Error bounds on the occupation of 12a′ in trimethylamine

Trimethylamine, C₃H₉N, has the SMILES CN(C)C, whose order numbers its heavy atoms. The conformer taken has these (x, y, z) in Å and their images under x → −x: C1 (1.20, 0.04, −0.69), N2 (0, 0.47, 0), C4 (0, 0.04, 1.39), H on C1 (1.20, 0.43, −1.72), H on C1 (2.09, 0.43, −0.18), H on C1 (1.30, −1.06, −0.75), H on C4 (0, −1.06, 1.50), H on C4 (0.89, 0.43, 1.90). Ĥ is the Coulomb Hamiltonian of 8 electrons (26 more are frozen) in 7 orbitals: 5a″² 6a″² 10a′² 11a′² of Hartree–Fock (RHF) in cc-pVDZ, and the span of their 3 most occupied MP2 natural virtuals. Its rounded integrals define a finite-basis problem, not the continuum one. Energies are in mEh, with totals counted from E(RHF) = −173.282 Eh. The Fock levels are 5a″ −512 (49% on H), 6a″ −499 (35% on H), 10a′ −496 (35% on H), 11a′ −349 (69% on N2), 12a′ 687 (44% on N2), 7a″ 688 (44% on N2) and 13a′ 870. Percentages are uncertified weights of orbitals on atoms (all H together) and, below, of vectors in excitations i → a of the RHF determinant (only the largest are listed).

ψ is the lowest of 254 ¹A′ states (in Cs), and A is the occupation of 12a′, the number of electrons in that orbital. Operators are projected on these states. Enclose ⟨A⟩ in ψ from the means E, a and standard deviations σ, Δ of Ĥ, A in trial states φ: the normalized Møller–Plesset wavefunctions through a given order. A sharp floor under the second level may be used. Bounds are rounded outwards. Widths are taken from the printed bounds; other table entries, intermediate steps and diagnostics use unrounded values.

As an exception, ratios quoted in the text come from the printed numbers. Bounds on sin θ are rounded up, and the worst-case cos θ down.

The one-electron matrix of A has the rounded eigenvalues 0 (×6), 1. Filling the unrounded ones from either end with 4 pairs gives A₋ = 0 ≤ A ≤ A₊ = 2. The determinant is an eigenstate of A, with Δ = 0, and its σ² = 198² is 29% 11a′² → 13a′², 21% 10a′ 11a′ → 12a′ 13a′ and 20% 6a″ 11a′ → 7a″ 13a′. The second ¹A′ level (98% 11a′ → 12a′), rounded down, is β = 627. A verified Cholesky factorization of Ĥ − β plus a rank-one term proves that only ψ lies below it (this step needs the whole matrix, and is not timed below).

Write ψ = φ cos θ + χ sin θ, with χ ⊥ φ. Any admixture of levels above β adds to the spread of φ's energy, so (Temple, Eckart) tan θ ≤ σ/(β − E), which for order 1 is 43.20/(627 + 18.8): at worst, sin θ = 0.06675 and cos θ = 0.9977. If B ⪰ 0 has mean b in φ, Cauchy–Schwarz gives ⟨B⟩ ≥ ⟨ψ|B|φ⟩²/b ≥ (b cos θ − Δ sin θ)²/b for a positive bracket (Weinhold). Here a = 0.004 and Δ = 0.07248. For B = A the bracket is 0.004×0.9977 − 0.07248×0.06675 = −0.001, which adds nothing to A₋. For B = 2 − A the bracket is 1.996×0.9977 − 0.07248×0.06675 = 1.987, so ⟨A⟩ ≤ 2 − 1.987²/1.996 < 0.023.

The same steps for each trial state, with the milliseconds taken to find it, give:
φ | dimension | ms | E | σ | a | Δ | sin θ ≤ | lower | upper
RHF | 1 | <0.1 | 0.0 | 198 | 0.000 | 0 | 0.302 | A₋ | 0.19
order 1 | 49 | 0.3 | −18.8 | 43.2 | 0.004 | 0.0725 | 0.0668 | A₋ | 0.023
order 2 | 218 | 0.5 | −19.6 | 9.86 | 0.0047 | 0.0841 | 0.0153 | 0.0025 | 0.0078
order 3 | 254 | 0.6 | −19.7 | 2.62 | 0.0051 | 0.0874 | 0.00405 | 0.0043 | 0.0059
order 4 | 254 | 0.7 | −19.7 | 0.704 | 0.00515 | 0.0882 | 0.00109 | 0.00495 | 0.00535
order 6 | 254 | 1 | −19.7 | 0.0518 | 0.005174 | 0.0884 | 8.02×10⁻⁵ | 0.005160 | 0.005189

The width at order 6 is 0.56% of 0.00518, the distance from RHF's 0 to the uncertified true 0.00518.

Diagonalization (uncertified) gives E₀ = −19.69 and ⟨A⟩ = 0.0051759, and locates the slack. For some of the trial states, the table compares the bound on sin θ that an exact E₀ would allow with the true value, and then shows what the error χ is made of and how much it changes ⟨A⟩:
φ | E − E₀ | Eckart's √((E − E₀)/(β − E₀)) | true sin θ | χ | cosine of χ and (A − a)φ | linear term, sin 2θ ⟨χ, Aφ⟩ | ⟨A⟩ − a
order 1 | 0.88 | 0.037 | 0.022 | 67% doubles | 0.41 | 0.0013 | 0.0016
order 2 | 0.048 | 0.0087 | 0.0053 | 73% doubles | 0.50 | 0.00044 | 0.00046
order 3 | 0.0032 | 0.0023 | 0.0014 | 61% doubles | 0.42 | 0.00010 | 0.00010
order 4 | 0.00023 | 0.00060 | 0.00036 | 62% doubles | 0.41 | 2.6×10⁻⁵ | 2.6×10⁻⁵

At order 2, the bound on sin θ is 2.9 times the truth: it allows for an error only 647 above E₀, while the root-mean-square excitation is 1870.

With order 6's sin θ ≤ 8.02×10⁻⁵, other observables are bounded too:
observable | range | RHF | a | Δ | lower | upper
number of promoted electrons, the total occupation of the orbitals that RHF leaves empty | [0, 6] | 0 | 0.020037 | 0.200 | 0.020004 | 0.020069
spatial extent, Σr² over the 8 active electrons, about the centre of nuclear charge (in a₀²) | [51.4, 102.4] | 91.0594 | 90.9698 | 6.68 | 90.9687 | 90.9709

Varying N2–C4 (moving its two sides rigidly), with new orbitals, order 6 gives:
N2–C4 | β − E | σ | sin θ ≤ | range | a | Δ | lower | upper
1.45 Å | 647 | 0.0518 | 8.02×10⁻⁵ | [0, 2] | 0.005174 | 0.0884 | 0.005160 | 0.005189
1.70 Å | 456 | 0.166 | 0.000364 | [0, 2] | 0.01628 | 0.168 | 0.01616 | 0.01641
2.00 Å | 275 | 0.772 | 0.00281 | [0, 2] | 0.0562 | 0.323 | 0.0543 | 0.0581
2.30 Å | 181 | 1.91 | 0.0106 | [0, 2] | 0.150 | 0.522 | 0.139 | 0.162

So ⟨A⟩ rises at each step from 1.45 Å to 2.30 Å.